A band-filling lower bound for the infinite-U Hubbard model on the two-leg ladder with flux π at n = 5/8

Spin-½ electrons move on an infinite one-dimensional lattice with sites A and B in each cell, and the operators c are projected so that no site is doubly occupied. Each cell's bonds, with the far end's cell offset in brackets, are of two types:
  α: A–A(1), with t = 1; B–B(1), with t = −1
  β (rungs): A–B, with t = 0.5
Each site has three bonds.

  H = −Σ_bonds t T_ij,

with T_ij = Σ_σ (c†_iσ c_jσ + h.c.) and n_i = n_i↑ + n_i↓. There are n = 5/8 electrons per site, or 5/4 per cell, and e is the ground-state energy per site. How well does Pauli's principle for the projected operators bound e?

Bounds are rounded outwards (lower ones down, upper ones up). Gaps and percentages come from the printed numbers.

All sites are equivalent, so a ground state averaged over lattice symmetries and spin rotations has ⟨n_iσ⟩ = 5/16. The projected operators obey {c_iσ, c†_jσ} = δ_ij (1 − n_i,−σ), so a level ε of the hopping matrix holds at most 11/16 of an electron of each spin. For any μ,
  e ≥ 0.625μ + 2 avg f(ε), with f = min(0, τ) and τ = (11/16)(ε − μ),
where avg is the mean over the levels.

At wave number k the levels solve ε² − 2.25 − 2 cos 2k = 0. Let w sum the products of t over the walks of j steps from A to each site. By j:
    1: 1 on A(−1), A(1); 0.5 on B. Σw² = 2.25.
    2: 2.25 on A; 1 on A(−2), A(2). Σw² = 7.0625.
    3: 3.25 on A(−1), A(1); 1.125 on B; 1 on A(−3), A(3); 0.5 on B(−2), B(2). Σw² = 24.890625.
    4: 7.0625 on A; 4.5 on A(−2), A(2); 1 on A(−4), A(4). Σw² = 23649/256.
    5: 11.5625 on A(−1), A(1); 5.5 on A(−3), A(3); 3.53125 on B; 2.25 on B(−2), B(2); 1 on A(−5), A(5); 0.5 on B(−4), B(4). Σw² ≈ 352.98.
The moment M_j = avg ε^j is (−1)^j w at the start, and M_2j = Σw². So M_2 = 2.25, M_4 = 7.0625, M_6 = 24.890625 and M_8 = 23649/256, and odd ones vanish. Numbers marked ≈ are rounded from exact fractions, which the later steps use.

A site's |t| add up to 2.5, so x = ε/2.5 lies in [−1, 1], and any polynomial p(x) ≤ f there gives a bound. It suffices that p ≤ 0 and p ≤ τ, which exact root isolation confirms. The mean of x^j is M_j/2.5^j.
  μ = −0.1: τ = 0.6875ε + 0.06875, p = −0.715x² + 0.802x − 0.226, and −0.0625 + 2(−0.226 − 0.715 × 0.36) gives e ≥ −1.0293.
  μ = −0.2: τ = 0.6875ε + 0.1375, p = 0.338x⁴ + 0.083x³ − 0.99x² + 0.707x − 0.14, and −0.125 + 2(−0.14 − 0.99 × 0.36 + 0.338 × 0.1808) gives e ≥ −0.9956.
  μ = −0.3: τ = 0.6875ε + 0.20625, p = −0.88x⁶ − 0.485x⁵ + 1.521x⁴ + 0.654x³ − 1.448x² + 0.508x − 0.053, and −0.1875 + 2(−0.053 − 1.448 × 0.36 + 1.521 × 0.1808 − 0.88 × 0.101952) gives e ≥ −0.9656.
For the last, with each entry rounded from its exact value:
ε | τ | f | p
−2.5 | −1.513 | −1.513 | −1.537
−1.875 | −1.083 | −1.083 | −1.085
−1.25 | −0.653 | −0.653 | −0.654
−0.625 | −0.223 | −0.223 | −0.275
0 | 0.206 | 0 | −0.053
0.625 | 0.636 | 0 | −0.001
1.25 | 1.066 | 0 | −0.013
1.875 | 1.495 | 0 | −0.001
2.5 | 1.925 | 0 | −0.183

Upper bounds come from trial states. Uncorrelated sites, filled at random, have energy 0. A Fermi sea with one fixed spin direction on each site (a net spin of 0.31 per site) gives e ≤ −0.6191. Matrix-product states of bond dimension 16, 40 and 100 give e ≤ −0.6294, −0.6381 and −0.6400. A gap is the distance from a lower bound to −0.6400, relative to the energy 0.6400 gained over the uncorrelated sites.

Higher degrees use longer walks:
highest degree allowed | μ | lower bound | gap | seconds
2 | −0.1 | −1.0293 | 61% | <0.1
4 | −0.2 | −0.9956 | 56% | <0.1
6 | −0.3 | −0.9656 | 51% | <0.1
8 | −0.58 | −0.9509 | 49% | <0.1
12 | −0.59 | −0.9414 | 47% | 0.1
16 | −0.6 | −0.9370 | 46% | 0.2
24 | −0.59 | −0.9334 | 46% | 0.4

Without the projection, the degree-24 bound on the free band is −1.1079, a gap of 73%. The table's last row closes 37% of that.

Anderson's bound instead spreads one cell of H − μN over equivalent terms of an operator h on the sites A0 B0 A1 B1 A2 B2, numbered from 1, and takes its lowest level over all particle numbers. Symmetries may change signs of c, so within a type a hopping on a bond of opposite t counts with a minus sign. Sites are named by position, so B1 is site B of cell 1. The best weights, at μ = 0.42, round to
  h = −(T_13 + T_35)/2 + (T_24 + T_46)/2 − 0.07(T_12 + T_56)/2 − 0.43 T_34 − 0.01(n_1 + n_5)/2 − 0.01(n_2 + n_6)/2 − 0.41 n_3 − 0.41 n_4.
With 0, 1, 2, … electrons the lowest levels are about 0.00, −1.24, −1.953, −1.993, −1.992, −1.56, −0.84. The proved minimum gives e ≥ [−1.9930 + 0.42 × 1.25]/2 = −0.7340. A separate certificate, not shown, has less rounded coefficients, and its own minimum over all particle numbers gives −0.7335.
Below, n varies, and new upper bounds are from mean-field states.
n | no projection | degree 24 | cluster | upper bound
1/8 | −0.2567 | −0.2565 | −0.2577 | −0.2515
1/4 | −0.5047 | −0.5007 | −0.5154 | −0.4673
1/2 | −0.9371 | −0.8673 | −0.7616 | −0.7014
5/8 | −1.1079 | −0.9334 | −0.7335 | −0.6400
3/4 | −1.2416 | −0.8026 | −0.5604 | −0.4673
7/8 | −1.3367 | −0.4784 | −0.3046 | −0.2515
The cluster beats the degree-24 bound at n = 1/2, 5/8, 3/4 and 7/8.

Result: −0.7335 ≤ e ≤ −0.6400, a gap of 15%. The lower bound comes from the separate certificate for the cluster. The best mean-field energy found, −0.6191, is too high by 0.0209 to 0.1144.